Moments of a positive wave function for a linear rotor in an axial field

(a) A linear rotor has H = L² + V with V = −2 cos θ − cos²θ, in units of its rotational constant. E₀ is its lowest energy with L_z = 2. Enclose E₀ by the method of Handy and Bessis, with no trial state.
(b) As in (a), with V = −2 cos θ − 4 cos²θ.

Bounds are rounded outwards (lower ones down, upper ones up). Gaps and percentages come from the rounded numbers as printed.

(a) Writing ψ = f(θ) sin²θ e^(2iϕ) turns H into −∇² + V on f, where ∇²f = f″ + 5f′ cot θ, with weight sin⁵θ, and V gains the constant 6. With c = cos θ ∈ [−1, 1] and the constant 6 included, V = −c² − 2c + 6.

The lowest eigenfunction f is positive, so μₙ = (cⁿ e^c, f) are moments of a positive measure; set μ₀ = 1. Moving H onto the test function gives Eμₙ = (H(cⁿ e^c), f), which fixes each next moment.

Eμ₀ = 5μ₀ + 4μ₁ gives μ₁ = (E − 5)/4. As c + 1 ≥ 0, μ₀ + μ₁ ≥ 0, that is E ≥ 1. As 1 − c ≥ 0, μ₀ − μ₁ ≥ 0, that is E ≤ 9.

Eμ₁ = −2μ₀ + 11μ₁ + 6μ₂ gives μ₂ = (E² − 16E + 63)/24. As (c + 1)(1 − c) ≥ 0, μ₀ − μ₂ ≥ 0, that is −E² + 16E − 39 ≥ 0. Its real zeros are near 3.000 and 13.0. It is negative on [1, 2.9], so E₀ > 2.9. By Cauchy–Schwarz, μ₀μ₂ − μ₁² ≥ 0, that is −E² − 2E + 51 ≥ 0. Its real zeros are near −8.21 and 6.2111. It is negative on [6.22, 9], so E₀ < 6.22.

Eμ₂ = −2μ₀ − 4μ₁ + 19μ₂ + 8μ₃ gives μ₃ = (E³ − 35E² + 391E − 1269)/192. By Cauchy–Schwarz with weight 1 + c, (μ₀ + μ₁)(μ₂ + μ₃) − (μ₁ + μ₂)² ≥ 0, that is −E⁴ − 4E³ + 206E² − 444E − 2061 ≥ 0. Its real zeros are near −17.1, −2.25, 5.3151 and 10.1. It is negative on [2.9, 5.31], so E₀ > 5.31. By Cauchy–Schwarz with weight 1 − c, (μ₀ − μ₁)(μ₂ − μ₃) − (μ₁ − μ₂)² ≥ 0, that is −E⁴ + 20E³ + 38E² − 2964E + 13275 ≥ 0. Its real zeros are near −11.9 and 5.9048. It is negative on [5.91, 6.22], so E₀ < 5.91.

Eμ₃ = −6μ₁ − 6μ₂ + 29μ₃ + 10μ₄ gives μ₄ = (E⁴ − 64E³ + 1454E² − 13088E + 38385)/1920. By Cauchy–Schwarz with weight 1 − c², (μ₀ − μ₂)(μ₂ − μ₄) − (μ₁ − μ₃)² ≥ 0, that is −E⁶ + 30E⁵ + 193E⁴ − 14812E³ + 155041E² − 446658E − 92385 ≥ 0. Its real zeros are near −22.6, −0.194, 5.65941 and 10.5. It is negative on [5.31, 5.659], so E₀ > 5.659. By Cauchy–Schwarz with weight c², μ₂μ₄ − μ₃² ≥ 0, that is −E⁶ + 30E⁵ + 129E⁴ − 11996E³ + 149025E² − 793026E + 1621215 ≥ 0. Its real zeros are near −21.4, 5.78010, 12.1 and 22.0. It is negative on [5.781, 5.91], so E₀ < 5.781.

So 5.659 ≤ E₀ ≤ 5.781, a gap of 1.4% of the height above the bottom of the well (8.75). Numerically (uncertified) E₀ ≈ 5.7548. On the same scale the lower bounds 1.000, 2.900, 5.310 and 5.659 miss it by 54%, 33%, 5.1% and 1.1%, and the upper bounds 9.000, 6.220, 5.910 and 5.781 by 37%, 5.3%, 1.8% and 0.30%.

(b) With c = cos θ ∈ [−1, 1] and the constant 6 included, V = −4c² − 2c + 6.

The lowest eigenfunction f is positive, so μₙ = (cⁿ e^(2c), f) are moments of a positive measure; set μ₀ = 1. Moving H onto the test function gives Eμₙ = (H(cⁿ e^(2c)), f), which fixes each next moment.

Eμ₀ = 2μ₀ + 10μ₁ gives μ₁ = (E − 2)/10. As c + 1 ≥ 0, μ₀ + μ₁ ≥ 0, that is E ≥ −8. As 1 − c ≥ 0, μ₀ − μ₁ ≥ 0, that is E ≤ 12.

Eμ₁ = −4μ₀ + 8μ₁ + 14μ₂ gives μ₂ = (E² − 10E + 56)/140. By Cauchy–Schwarz, μ₀μ₂ − μ₁² ≥ 0, that is −E² − 11E + 126 ≥ 0. Its real zeros are near −18.0 and 7.000. It is negative on [7.1, 12], so E₀ < 7.1.

Eμ₂ = −2μ₀ − 8μ₁ + 16μ₂ + 18μ₃ gives μ₃ = (E³ − 26E² + 328E − 840)/2520. By Cauchy–Schwarz with weight 1 + c, (μ₀ + μ₁)(μ₂ + μ₃) − (μ₁ + μ₂)² ≥ 0, that is −E⁴ − 36E³ − 30E² + 3724E + 1176 ≥ 0. Its real zeros are near −31.3, −13.3, −0.315 and 8.94. It is negative on [−8, −0.4], so E₀ > −0.4. By Cauchy–Schwarz with weight 1 − c, (μ₀ − μ₁)(μ₂ − μ₃) − (μ₁ − μ₂)² ≥ 0, that is −E⁴ + 20E³ + 278E² − 9660E + 45864 ≥ 0. Its real zeros are near −20.8 and 6.1892. It is negative on [6.19, 7.1], so E₀ < 6.19.

Eμ₃ = −6μ₁ − 12μ₂ + 26μ₃ + 22μ₄ gives μ₄ = (E⁴ − 52E³ + 1220E² − 10016E + 30912)/55440. By Cauchy–Schwarz with weight 1 − c², (μ₀ − μ₂)(μ₂ − μ₄) − (μ₁ − μ₃)² ≥ 0, that is −E⁶ + 7E⁵ + 1116E⁴ − 19244E³ − 127504E² + 2176944E − 3923136 ≥ 0. Its real zeros are near −35.5, −11.6, 2.149 and 8.01. It is negative on [−0.4, 2.1], so E₀ > 2.1. By Cauchy–Schwarz with weight c², μ₂μ₄ − μ₃² ≥ 0, that is −E⁶ + 7E⁵ + 756E⁴ − 10028E³ + 65312E² − 884352E + 3909024 ≥ 0. Its real zeros are near −31.0, 5.5911, 12.2 and 23.7. It is negative on [5.6, 6.19], so E₀ < 5.6.

So 2.10 ≤ E₀ ≤ 5.60, a gap of 31% of the height above the bottom of the well (11.3). Numerically (uncertified) E₀ ≈ 5.274. On the same scale the lower bounds −8.00, −0.40 and 2.10 miss it by 117%, 50% and 28%, and the upper bounds 12.00, 7.10, 6.19 and 5.60 by 60%, 16%, 8.1% and 2.9%.